Bounding H² instead of H: six Majorana fermions with eight couplings

The γᵢ are Hermitian, with γᵢγⱼ + γⱼγᵢ = 2δᵢⱼ, and act on 8 states, of both fermion parities. A string is a Hermitian product such as iγ₁γ₂, and squares to 1. Enclose the lowest eigenvalue E₀ of
  (a) H = −2iγ₁γ₅ − γ₁γ₂γ₃γ₅ − 2γ₁γ₂γ₃γ₆ − γ₁γ₂γ₄γ₆ + 2γ₁γ₂γ₅γ₆ + γ₁γ₃γ₄γ₆ + 2γ₂γ₃γ₄γ₅ + 2γ₂γ₃γ₄γ₆
  (b) H = −iγ₁γ₅ − γ₁γ₂γ₃γ₅ − γ₁γ₂γ₃γ₆ + γ₁γ₂γ₄γ₆ + γ₁γ₂γ₅γ₆ + γ₁γ₃γ₄γ₆ − γ₂γ₃γ₄γ₅ + γ₂γ₃γ₄γ₆

Bounds are rounded outwards (lower ones down, upper ones up). Percentages come from the rounded numbers as printed.

(a) A sum Σ aP of mutually anticommuting strings squares to Σ a², so it is at least −√(Σ a²). Splitting the terms into such groups,
  −2iγ₁γ₅ + 2γ₂γ₃γ₄γ₅ ≥ −√(4 + 4) = −2√2
  −γ₁γ₂γ₃γ₅ + 2γ₁γ₂γ₅γ₆ ≥ −√(1 + 4) = −√5
  −2γ₁γ₂γ₃γ₆ − γ₁γ₂γ₄γ₆ + γ₁γ₃γ₄γ₆ + 2γ₂γ₃γ₄γ₆ ≥ −√(4 + 1 + 1 + 4) = −√10
and E₀ ≥ −2√2 − √5 − √10 ≥ −8.2268.

In H², only commuting pairs leave cross terms:
  2(−2iγ₁γ₅)(−γ₁γ₂γ₃γ₅) = −4iγ₂γ₃
  2(−2iγ₁γ₅)(2γ₁γ₂γ₅γ₆) = −8iγ₂γ₆
  2(−2iγ₁γ₅)(2γ₂γ₃γ₄γ₆) = 8iγ₁γ₂γ₃γ₄γ₅γ₆
  2(−γ₁γ₂γ₃γ₅)(−γ₁γ₂γ₄γ₆) = 2γ₃γ₄γ₅γ₆
  2(−γ₁γ₂γ₃γ₅)(γ₁γ₃γ₄γ₆) = 2γ₂γ₄γ₅γ₆
  2(−γ₁γ₂γ₃γ₅)(2γ₂γ₃γ₄γ₆) = −4γ₁γ₄γ₅γ₆
  2(−2γ₁γ₂γ₃γ₆)(2γ₂γ₃γ₄γ₅) = 8γ₁γ₄γ₅γ₆
  2(−γ₁γ₂γ₄γ₆)(2γ₂γ₃γ₄γ₅) = −4γ₁γ₃γ₅γ₆
  2(2γ₁γ₂γ₅γ₆)(γ₁γ₃γ₄γ₆) = −4γ₂γ₃γ₄γ₅
  2(2γ₁γ₂γ₅γ₆)(2γ₂γ₃γ₄γ₅) = −8γ₁γ₃γ₄γ₆
  2(2γ₁γ₂γ₅γ₆)(2γ₂γ₃γ₄γ₆) = 8γ₁γ₃γ₄γ₅
  2(γ₁γ₃γ₄γ₆)(2γ₂γ₃γ₄γ₅) = −4γ₁γ₂γ₅γ₆
So H² = 23 − 4iγ₂γ₃ + 2γ₂γ₄γ₅γ₆ − 8iγ₂γ₆ + 2γ₃γ₄γ₅γ₆ + 8iγ₁γ₂γ₃γ₄γ₅γ₆ + 4γ₁γ₄γ₅γ₆ − 4γ₁γ₃γ₅γ₆ − 4γ₂γ₃γ₄γ₅ − 8γ₁γ₃γ₄γ₆ + 8γ₁γ₃γ₄γ₅ − 4γ₁γ₂γ₅γ₆.

Grouping again,
  −4iγ₂γ₃ + 8γ₁γ₃γ₄γ₅ − 8γ₁γ₃γ₄γ₆ − 4γ₁γ₃γ₅γ₆ + 2γ₃γ₄γ₅γ₆ ≤ √(16 + 64 + 64 + 16 + 4) = 2√41
  −4γ₂γ₃γ₄γ₅ − 8iγ₂γ₆ ≤ √(16 + 64) = 4√5
  −4γ₁γ₂γ₅γ₆ + 4γ₁γ₄γ₅γ₆ + 2γ₂γ₄γ₅γ₆ ≤ √(16 + 16 + 4) = 6
  8iγ₁γ₂γ₃γ₄γ₅γ₆ ≤ 8
Thus H² ≤ 37 + 4√5 + 2√41 and E₀ ≥ −7.6649.

For an upper bound, start from the state with iγ₃γ₄ = iγ₂γ₆ = −1, iγ₁γ₅ = 1. With c = cos θ and s = sin θ, U = exp(iθG/2) has U†PU = cP + i·sPG if P anticommutes with G. Apply U in turn for
  G = iγ₁γ₂, c₁ = 4/5, s₁ = −3/5
  G = iγ₁γ₄, c₂ = 24/25, s₂ = 7/25
Only products of the fixed strings have nonzero means in the starting state, so ⟨iγ₁γ₅⟩ = c₁c₂ = 96/125, ⟨γ₁γ₂γ₃γ₅⟩ = −s₁s₂ = 21/125, ⟨γ₁γ₂γ₃γ₆⟩ = c₁s₂ = 28/125, ⟨γ₁γ₂γ₄γ₆⟩ = 0, ⟨γ₁γ₂γ₅γ₆⟩ = −c₂ = −24/25, ⟨γ₁γ₃γ₄γ₆⟩ = s₁ = −3/5, ⟨γ₂γ₃γ₄γ₅⟩ = s₁c₂ = −72/125, ⟨γ₂γ₃γ₄γ₆⟩ = −c₁c₂ = −96/125. This gives ⟨H⟩ = −2·(96/125) − 21/125 − 2·(28/125) + 2·(−24/25) − 3/5 + 2·(−72/125) + 2·(−96/125) = −7.36.

Hence −7.6649 ≤ E₀ ≤ −7.36, a gap of 4.1% of the trial energy's depth below the spectrum's mean (at 0). Numerically (uncertified) E₀ ≈ −7.4699, so the lower bound has 64% of the slack.

(b) Grouping the terms,
  −iγ₁γ₅ − γ₂γ₃γ₄γ₅ ≥ −√(1 + 1) = −√2
  −γ₁γ₂γ₃γ₅ + γ₁γ₂γ₅γ₆ ≥ −√(1 + 1) = −√2
  −γ₁γ₂γ₃γ₆ + γ₁γ₂γ₄γ₆ + γ₁γ₃γ₄γ₆ + γ₂γ₃γ₄γ₆ ≥ −√(1 + 1 + 1 + 1) = −2
and E₀ ≥ −2 − 2√2 ≥ −4.8285.

The cross terms are
  2(−iγ₁γ₅)(−γ₁γ₂γ₃γ₅) = −2iγ₂γ₃
  2(−iγ₁γ₅)(γ₁γ₂γ₅γ₆) = −2iγ₂γ₆
  2(−iγ₁γ₅)(γ₂γ₃γ₄γ₆) = 2iγ₁γ₂γ₃γ₄γ₅γ₆
  2(−γ₁γ₂γ₃γ₅)(γ₁γ₂γ₄γ₆) = −2γ₃γ₄γ₅γ₆
  2(−γ₁γ₂γ₃γ₅)(γ₁γ₃γ₄γ₆) = 2γ₂γ₄γ₅γ₆
  2(−γ₁γ₂γ₃γ₅)(γ₂γ₃γ₄γ₆) = −2γ₁γ₄γ₅γ₆
  2(−γ₁γ₂γ₃γ₆)(−γ₂γ₃γ₄γ₅) = −2γ₁γ₄γ₅γ₆
  2(γ₁γ₂γ₄γ₆)(−γ₂γ₃γ₄γ₅) = −2γ₁γ₃γ₅γ₆
  2(γ₁γ₂γ₅γ₆)(γ₁γ₃γ₄γ₆) = −2γ₂γ₃γ₄γ₅
  2(γ₁γ₂γ₅γ₆)(−γ₂γ₃γ₄γ₅) = 2γ₁γ₃γ₄γ₆
  2(γ₁γ₂γ₅γ₆)(γ₂γ₃γ₄γ₆) = 2γ₁γ₃γ₄γ₅
  2(γ₁γ₃γ₄γ₆)(−γ₂γ₃γ₄γ₅) = 2γ₁γ₂γ₅γ₆
So H² = 8 − 2iγ₂γ₃ + 2γ₂γ₄γ₅γ₆ − 2iγ₂γ₆ − 2γ₃γ₄γ₅γ₆ + 2iγ₁γ₂γ₃γ₄γ₅γ₆ − 4γ₁γ₄γ₅γ₆ − 2γ₁γ₃γ₅γ₆ − 2γ₂γ₃γ₄γ₅ + 2γ₁γ₃γ₄γ₆ + 2γ₁γ₃γ₄γ₅ + 2γ₁γ₂γ₅γ₆. Shifting H cancels γ₂γ₃γ₄γ₅, γ₁γ₃γ₄γ₆ and γ₁γ₂γ₅γ₆: (H − 1)² = 9 − 2iγ₂γ₃ + 2γ₂γ₄γ₅γ₆ − 2iγ₂γ₆ − 2γ₃γ₄γ₅γ₆ + 2iγ₁γ₂γ₃γ₄γ₅γ₆ + 2iγ₁γ₅ − 4γ₁γ₄γ₅γ₆ + 2γ₁γ₂γ₃γ₅ + 2γ₁γ₂γ₃γ₆ − 2γ₁γ₃γ₅γ₆ − 2γ₁γ₂γ₄γ₆ + 2γ₁γ₃γ₄γ₅ − 2γ₂γ₃γ₄γ₆.

Grouping again,
  2iγ₁γ₅ + 2γ₁γ₂γ₃γ₆ ≤ √(4 + 4) = 2√2
  2γ₁γ₂γ₃γ₅ − 2iγ₂γ₆ ≤ √(4 + 4) = 2√2
  2γ₁γ₃γ₄γ₅ − 2γ₁γ₃γ₅γ₆ − 4γ₁γ₄γ₅γ₆ − 2γ₃γ₄γ₅γ₆ ≤ √(4 + 4 + 16 + 4) = 2√7
  −2γ₁γ₂γ₄γ₆ − 2γ₂γ₃γ₄γ₆ + 2γ₂γ₄γ₅γ₆ ≤ √(4 + 4 + 4) = 2√3
  −2iγ₂γ₃ + 2iγ₁γ₂γ₃γ₄γ₅γ₆ ≤ 4 (term by term)
Thus (H − 1)² ≤ 13 + 4√2 + 2√3 + 2√7 and E₀ ≥ −4.2357.

For an upper bound, start from the state with iγ₂γ₃ = iγ₄γ₆ = −1, iγ₁γ₅ = 1. Apply U in turn for
  G = iγ₅γ₆, c₁ = 4/5, s₁ = 3/5
  G = iγ₃γ₆, c₂ = 15/17, s₂ = 8/17
  G = iγ₁γ₃, c₃ = 24/25, s₃ = 7/25
  G = γ₁γ₂γ₃γ₄, c₄ = 40/41, s₄ = −9/41
Then ⟨iγ₁γ₅⟩ = c₁c₃c₄ − s₁c₂c₃s₄ = 600/697, ⟨γ₁γ₂γ₃γ₅⟩ = c₁c₂c₄ − s₁s₄ = 2859/3485, ⟨γ₁γ₂γ₃γ₆⟩ = s₁c₄ + c₁c₂s₄ = 300/697, ⟨γ₁γ₂γ₄γ₆⟩ = −c₁s₃c₄ + s₁c₂s₃s₄ = −175/697, ⟨γ₁γ₂γ₅γ₆⟩ = −c₁s₂c₃ = −768/2125, ⟨γ₁γ₃γ₄γ₆⟩ = s₂s₄ = −72/697, ⟨γ₂γ₃γ₄γ₅⟩ = s₁c₂c₃c₄ + c₁c₃s₄ = 28512/87125, ⟨γ₂γ₃γ₄γ₆⟩ = −c₁c₃c₄ + s₁c₂c₃s₄ = −600/697. This gives ⟨H⟩ = −600/697 − 2859/3485 − 300/697 − 175/697 − 768/2125 − 72/697 − 28512/87125 − 600/697 ≤ −4.0154.

Hence −4.2357 ≤ E₀ ≤ −4.0154, a gap of 5.5% of the trial energy's depth below the spectrum's mean (at 0). Numerically E₀ ≈ −4.0730, so the lower bound has 74% of the slack.